Ground-state bootstrap of a double well coupled to two harmonic modes

On the whole of ℝ³, with ħ = 1, H = ½(p_x² + p_y² + p_z²) + V and
  V = (x² − 1)² − 0.25x + 0.5(y − x²/2)² + z² + 3x²z².
Bound the ground energy E₀ on both sides.

Bounds, including derived ones, are rounded outwards (lower ones down, upper ones up). Widths and growth factors come from the printed numbers, and keep two significant digits.

Expanded, V = 1.125x⁴ + 3x²z² − 0.5x²y − 2x² + 0.5y² + z² − 0.25x + 1. The ground state is invariant under z → −z. The partial derivatives of V are
  V_x = 4.5x³ + 6xz² − xy − 4x − 0.25
  V_y = −0.5x² + y
  V_z = 6x²z + 2z
Stationarity, ⟨[H, O]⟩ = 0, gives
  O = xp_x: ⟨p_x²⟩ = 4.5⟨x⁴⟩ + 6⟨x²z²⟩ − ⟨x²y⟩ − 4⟨x²⟩ − 0.25⟨x⟩
  O = yp_y: ⟨p_y²⟩ = −0.5⟨x²y⟩ + ⟨y²⟩
  O = zp_z: ⟨p_z²⟩ = 6⟨x²z²⟩ + 2⟨z²⟩
  O = p_x: 4.5⟨x³⟩ + 6⟨xz²⟩ − ⟨xy⟩ − 4⟨x⟩ − 0.25 = 0
  O = p_y: −0.5⟨x²⟩ + ⟨y⟩ = 0
So E₀ = ⟨ε⟩, with ε = 3.375x⁴ + 9x²z² − 1.25x²y − 4x² + y² + 2z² − 0.375x + 1.

Every state has ⟨O†O⟩ ≥ 0, and the ground state also has ⟨O†[H, O]⟩ ≥ 0, as O cannot lower its energy. For O = ∂_x + W, with a polynomial W, these are ⟨P⟩ ≥ 0 and ⟨N⟩ ≥ 0, where
  P = xV_x + W² − W_x, N = ½V_xx − 2WV_x + 0.5|∇W|², and likewise in the other variables.

From below:
  O = ∂_x − 0.2 + 0.5x + 0.2x²: P₁ = 4.54x⁴ + 6x²z² + 0.2x³ − x²y − 3.83x² − 0.85x − 0.46
  O = ∂_y + y − 0.5x²: P₂ = 0.25x⁴ − 1.5x²y + 2y² − 1
  O = ∂_z + 1.4z + 0.1xz: P₃ = 6.01x²z² + 0.28xz² + 3.96z² − 0.1x − 1.4
  ε − 0.5P₁ − 0.5P₂ − 0.5P₃ = 0.98x⁴ + 2.995x²z² − 0.1x³ − 0.14xz² − 2.085x² + 0.02z² + 0.1x + 2.43
This equals 1.27 + Σ vᵀGv, where the positive pivots of G's Gaussian elimination show that it is a sum of squares:
  v = (x², x, 1), G = [0.98, −0.05, −1.05; −0.05, 0.015, 0.05; −1.05, 0.05, 1.16], pivots ≈ 0.98, 0.012, 0.034
  v = (xz, z), G = [2.995, −0.07; −0.07, 0.02], pivots ≈ 3.0, 0.018
Hence E₀ ≥ 1.27.

From above:
  O = ∂_x + 4x: N₄ = −36x⁴ − 48x²z² + 8x²y + 38.75x² + 3z² + 2x − 0.5y + 6
  O = ∂_y + y: N₅ = x²y − 2y² + 1
  O = ∂_z + 3z: N₆ = −36x²z² + 3x² − 12z² + 5.5
  −ε − 0.0972N₄ − 0.511N₅ − 0.192N₆ − 0.035V_x + 0.006V_y = 0.1242x⁴ + 2.5776x²z² − 0.1575x³ − 0.0386x²y − 0.21xz² − 0.3455x² + 0.035xy + 0.022y² + 0.0124z² + 0.3206x + 0.0546y − 3.14145
This equals −3.57 + Σ vᵀGv:
  v = (y, x², x, 1), G = [0.022, −0.0193, 0.0175, 0.0273; −0.0193, 0.1242, −0.07875, −0.21; 0.0175, −0.07875, 0.0745, 0.1603; 0.0273, −0.21, 0.1603, 0.42855], pivots ≈ 0.022, 0.11, 0.023, 0.037
  v = (xz, z), G = [2.5776, −0.105; −0.105, 0.0124], pivots ≈ 2.6, 0.0081
Hence E₀ ≤ 3.57.

Give weight 1 to x and z and weight 2 to y and each momentum. Both conditions, for all O up to a total weight, and stationarity, for products of two such O, form a semidefinite program in the moments. Its least and greatest ⟨H⟩ bound E₀, and its duals are checked exactly. The width between the bounds is relative to the zero-point energy, E₀ − min V ≈ 2.71.

constraints | free moments | lower | upper | width | seconds
⟨V⟩ with position moments only | 13 | −0.2538 | none | — | 0.05
weight 2, without ⟨O†[H, O]⟩ ≥ 0 | 11 | 1.32 | none | — | 0.08
weight 2 (10 operators) | 14 | 1.32 | 3.37 | 0.76 | 0.1
weight 3 (22 operators) | 39 | 2.436 | 2.67 | 0.086 | 0.3
weight 4 (49 operators) | 78 | 2.458152 | 2.4605 | 8.7×10⁻⁴ | 2
weight 5 (91 operators) | 163 | 2.4582170 | 2.4582219 | 1.8×10⁻⁶ | 21
weight 6 (168 operators) | 268 | 2.45821808 | 2.45821810 | 7.4×10⁻⁹ | 220

Trial states give E₀ ≤ 2.496 (Hartree product) and E₀ ≤ 2.45821815 (24 oscillator states a variable). The bootstrap's upper bound passes the first at weight 4.

With constraints left out at weight 4, each bound's distance from the opposite end of the best interval, [2.45821808, 2.45821810], grows by the factor in brackets:

restriction | lower | upper
momenta appear in no product | 2.425 (×500) | 3.15 (×300)
no product of two momenta | 2.4565 (×26) | 2.472 (×6.0)
⟨O†[H, O]⟩ ≥ 0 only to weight 3, stationarity kept | 2.4502 (×120) | 2.67 (×93)
no O of weight 4 acts on y | 2.45787 (×5.3) | 2.487 (×13)
no O of weight 4 acts on z | 2.4559 (×35) | 2.526 (×30)

The same constraints bound other means. The further columns are uncertified.

mean of | certified at weight 4 | a loose optimum at weight 2, without ⟨O†[H, O]⟩ ≥ 0 | Hartree product state
x | [0.1824, 0.1868] | 0.022 | 0.17
y | [0.22224, 0.22303] | 0.53 | 0.21
x² | [0.4444, 0.4461] | 1.06 | 0.43
y² | [0.56053, 0.56092] | 0.78 | 0.55
z² | [0.24755, 0.24812] | 0.35 | 0.23
xy | [0.0612, 0.0625] | 0.028 | 0.036
y²z² | [0.13667, 0.13693] | not fixed | 0.13
x²z² | [0.09047, 0.09089] | 0.00018 | 0.100
x⁴ | [0.4743, 0.4766] | 1.12 | 0.43

The covariance of x and y is in [0.0195, 0.0220], so they are correlated. The variance of x is at least 0.409, so the dipole sum rule makes its polarizability at least 4 × 0.409² ≥ 0.669. The harmonic approximation min V + ½Σω, with min V ≈ −0.254 and ω ≈ 0.94, 2.89, 3.15, gives 3.236, which is provably too high.